Ground-state positivity for six Pauli strings on two qubits

Each site has a spin ½ with Pauli matrices X, Y, Z, and a string is a product of these. Without a trial state, bound ⟨O⟩ from below in every ground state, for
  (a) H = −4X₂ + Y₂ + X₁X₂ − 2X₁Z₂ + 4Z₁Z₂ − X₁Y₂
    O = X₂
  (b) H = −X₂ − Y₂ − X₁X₂ + X₁Z₂ + Z₁Z₂ − X₁Y₂
    O = X₁X₂
  (c) H = X₂ + Y₂ + X₁X₂ + X₁Z₂ + Z₁Z₂ + X₁Y₂
    O = −X₂

Lower bounds are rounded down. Percentages come from the rounded numbers as printed.

(a) No operator A can lower a ground state's energy E₀, so ⟨A†[H, A]⟩ = ⟨A†(H − E₀)A⟩ ≥ 0. Write Re for the Hermitian part. A commutator with H has mean 0 in any eigenstate. Take
  A₁ = 4Z₂ − 2iY₂ + iX₁Y₂
    [H, A₁] = 32iY₂ − 18Z₂ + 12X₁Z₂ + (−4 + 8i)X₂ − 8iX₁Y₂ + (8 − 8i)X₁X₂ − 16Z₁X₂
    Re(A₁†[H, A₁]) = −144 + 176X₂ + 96X₁ − 32Y₂ − 16Z₂ + 20X₁Z₂ − 74X₁X₂ + 32X₁Y₂ − 32Z₁Z₂
  A₂ = 4Z₁Z₂ − 4iZ₁Y₂ − 2iZ₁X₂ + Y₁Y₂ + 2Y₁X₂
    [H, A₂] = 32iZ₁Y₂ − 36Z₁Z₂ + 2iZ₁ − 12iY₁Z₂ + (4 + 16i)Y₁ + 8iZ₁X₂ − 32X₂ + 16Y₂
    Re(A₂†[H, A₂]) = −288 + 288X₂ − 96X₁ + 64X₁Z₂ − 132Y₂ + 88X₁X₂ − 82X₁Y₂ − 160Z₁Z₂ − 48Y₁
  i[H, Z₂]/2 = −4Y₂ − X₂ + X₁Y₂ + X₁X₂, whose mean is 0
  i[H, X₁Y₂]/2 = 4X₁Z₂ − Z₂ − 2X₂, whose mean is 0
  i[H, Z₁Y₂]/2 = 4Z₁Z₂ + 4X₂ − Y₁, whose mean is 0
  i[H, X₁Z₂]/2 = −4X₁Y₂ − X₁X₂ + Y₂ − 4Y₁ + X₂, whose mean is 0
Let W = Re(A₁†[H, A₁]) + Re(A₂†[H, A₂]) − 47(i[H, Z₂]/2) − 21(i[H, X₁Y₂]/2) + 48(i[H, Z₁Y₂]/2) − 24(i[H, X₁Z₂]/2), and compare it with O term by term:
operator | coefficient in W | in 721·O
X₂ | 176 + 288 − 47·(−1) − 21·(−2) + 48·4 − 24 = 721 | 721
X₁ | 96 − 96 = 0 | 0
Y₂ | −32 − 132 − 47·(−4) − 24 = 0 | 0
Z₂ | −16 − 21·(−1) = 5 | 0
X₁Z₂ | 20 + 64 − 21·4 = 0 | 0
X₁X₂ | −74 + 88 − 47 − 24·(−1) = −9 | 0
X₁Y₂ | 32 − 82 − 47 − 24·(−4) = −1 | 0
Z₁Z₂ | −32 − 160 + 48·4 = 0 | 0
Y₁ | −48 + 48·(−1) − 24·(−4) = 0 | 0
1 | −144 − 288 = −432 | 0
So 721·O = W + 432 − 5Z₂ + 9X₁X₂ + X₁Y₂. As ⟨W⟩ ≥ 0 and no string's mean exceeds 1 in size, ⟨O⟩ ≥ (432 − 5 − 9 − 1)/721 = 417/721 ≥ 0.5783.

Numerically (uncertified) the mean is 0.634, of which the bound proves 91%.

(b) Take
  A₁ = 8Z₁ − 6iY₁X₂ + Z₁Y₂ + iY₁Z₂ − 8iY₁Y₂
    [H, A₁] = 2iY₁ − 2iZ₁Z₂ + (−2 + 16i)Y₁Y₂ + (−4 − 16i)Y₁Z₂ − 30Z₁ + (2 + 16i)Y₁X₂ − 2iX₂ + 2X₁
    Re(A₁†[H, A₁]) = −480 + 24X₂ + 32X₁ + 30Z₂ + 382X₁Y₂ − 160X₁Z₂ − 68Y₂ + 288X₁X₂ − 4Z₁Z₂ + 12Z₁X₂ + 12Y₁ + 16Z₁Y₂
  A₂ = 8Y₁X₂ + 7iZ₁X₂ + 3Y₁Z₂ − 3iZ₂
    [H, A₂] = −14Y₁ − 10iZ₁ + 6iY₁Y₂ − 8Y₂ + 16iY₁Z₂ − 14Z₁Z₂ − 6iY₁X₂ − 6X₂ + 6X₁Y₂ − 6iX₁ − 6X₁X₂
    Re(A₂†[H, A₂]) = −188X₂ + 196X₁X₂ − 90Z₂ + 262Y₂ − 206X₁Y₂ − 138Y₁ + 90X₁Z₂ + 4Z₁Z₂ − 66Z₁X₂ − 18Z₁Y₂
  i[H, X₁Z₂]/2 = −X₁Y₂ + X₁X₂ − Y₂ − Y₁ + X₂, whose mean is 0
  i[H, Y₂]/2 = Z₂ + X₁Z₂ + X₁X₂ + Z₁X₂, whose mean is 0
  i[H, Z₂]/2 = −Y₂ + X₂ − X₁Y₂ + X₁X₂, whose mean is 0
Let W = Re(A₁†[H, A₁]) + Re(A₂†[H, A₂]) − 126(i[H, X₁Z₂]/2) + 60(i[H, Y₂]/2) + 302(i[H, Z₂]/2):
operator | in W | in 720·O
X₁X₂ | 288 + 196 − 126 + 60 + 302 = 720 | 720
X₂ | 24 − 188 − 126 + 302 = 12 | 0
X₁ | 32 | 0
Z₂ | 30 − 90 + 60 = 0 | 0
X₁Y₂ | 382 − 206 − 126·(−1) + 302·(−1) = 0 | 0
X₁Z₂ | −160 + 90 + 60 = −10 | 0
Y₂ | −68 + 262 − 126·(−1) + 302·(−1) = 18 | 0
Z₁Z₂ | −4 + 4 = 0 | 0
Z₁X₂ | 12 − 66 + 60 = 6 | 0
Y₁ | 12 − 138 − 126·(−1) = 0 | 0
Z₁Y₂ | 16 − 18 = −2 | 0
1 | −480 | 0
So 720·O = W + 480 − 12X₂ − 32X₁ + 10X₁Z₂ − 18Y₂ − 6Z₁X₂ + 2Z₁Y₂. Thus ⟨O⟩ ≥ (480 − 12 − 32 − 10 − 18 − 6 − 2)/720 = 5/9 ≥ 0.5555.

Numerically the mean is 0.674, of which the bound proves 82%.

(c) Take
  A₁ = 3Z₂ + iY₂ − iX₂ + iX₁Y₂ − iX₁X₂
    [H, A₁] = (2 − 6i)Y₂ − 8Z₂ − 8X₁Z₂ + (2 + 6i)X₂ + (2 − 6i)X₁Y₂ + (2 + 6i)X₁X₂ + 2Z₁X₂ + 2Z₁Y₂
    Re(A₁†[H, A₁]) = −48 − 34X₂ − 8Z₂ − 48X₁ − 8X₁Z₂ − 34Y₂ − 34X₁X₂ − 34X₁Y₂ − 4Z₁Z₂
  A₂ = 6Z₁Z₂ + 8iZ₁Y₂ − 4iZ₁X₂ + 4Y₁Y₂ − iY₁
    [H, A₂] = (2 − 12i)Z₁Y₂ − 22Z₁Z₂ + 8iZ₁ + 8iY₁Z₂ + (2 + 12i)Z₁X₂ + (8 − 12i)Y₁ + 16X₂ + 8Y₂ − 2X₁Z₂
    Re(A₂†[H, A₂]) = −264 − 312X₂ − 32Z₂ + 96X₁ − 66X₁Y₂ − 64Y₂ − 42X₁Z₂ + 182X₁X₂ − 162Z₁Z₂ − 8Z₁X₂ + 32Y₁
  i[H, Z₂]/2 = Y₂ − X₂ + X₁Y₂ − X₁X₂, whose mean is 0
  i[H, X₁Y₂]/2 = −X₁Z₂ − Z₂ + X₂, whose mean is 0
  i[H, Z₁Y₂]/2 = −Z₁Z₂ + X₂ + Y₁, whose mean is 0
  i[H, X₁Z₂]/2 = X₁Y₂ − X₁X₂ + Y₂ − Y₁ − X₂, whose mean is 0
Let W = 2Re(A₁†[H, A₁]) + Re(A₂†[H, A₂]) + 270(i[H, Z₂]/2) − 48(i[H, X₁Y₂]/2) − 170(i[H, Z₁Y₂]/2) − 138(i[H, X₁Z₂]/2):
operator | in W | in 730·O
X₂ | 2·(−34) − 312 + 270·(−1) − 48 − 170 − 138·(−1) = −730 | −730
Z₂ | 2·(−8) − 32 − 48·(−1) = 0 | 0
X₁ | 2·(−48) + 96 = 0 | 0
X₁Z₂ | 2·(−8) − 42 − 48·(−1) = −10 | 0
Y₂ | 2·(−34) − 64 + 270 − 138 = 0 | 0
X₁X₂ | 2·(−34) + 182 + 270·(−1) − 138·(−1) = −18 | 0
X₁Y₂ | 2·(−34) − 66 + 270 − 138 = −2 | 0
Z₁Z₂ | 2·(−4) − 162 − 170·(−1) = 0 | 0
Z₁X₂ | −8 | 0
Y₁ | 32 − 170 − 138·(−1) = 0 | 0
1 | 2·(−48) − 264 = −360 | 0
So 730·O = W + 360 + 10X₁Z₂ + 18X₁X₂ + 2X₁Y₂ + 8Z₁X₂. Thus ⟨O⟩ ≥ (360 − 10 − 18 − 2 − 8)/730 = 161/365 ≥ 0.4410.

Numerically the mean is 0.550, of which the bound proves 80%.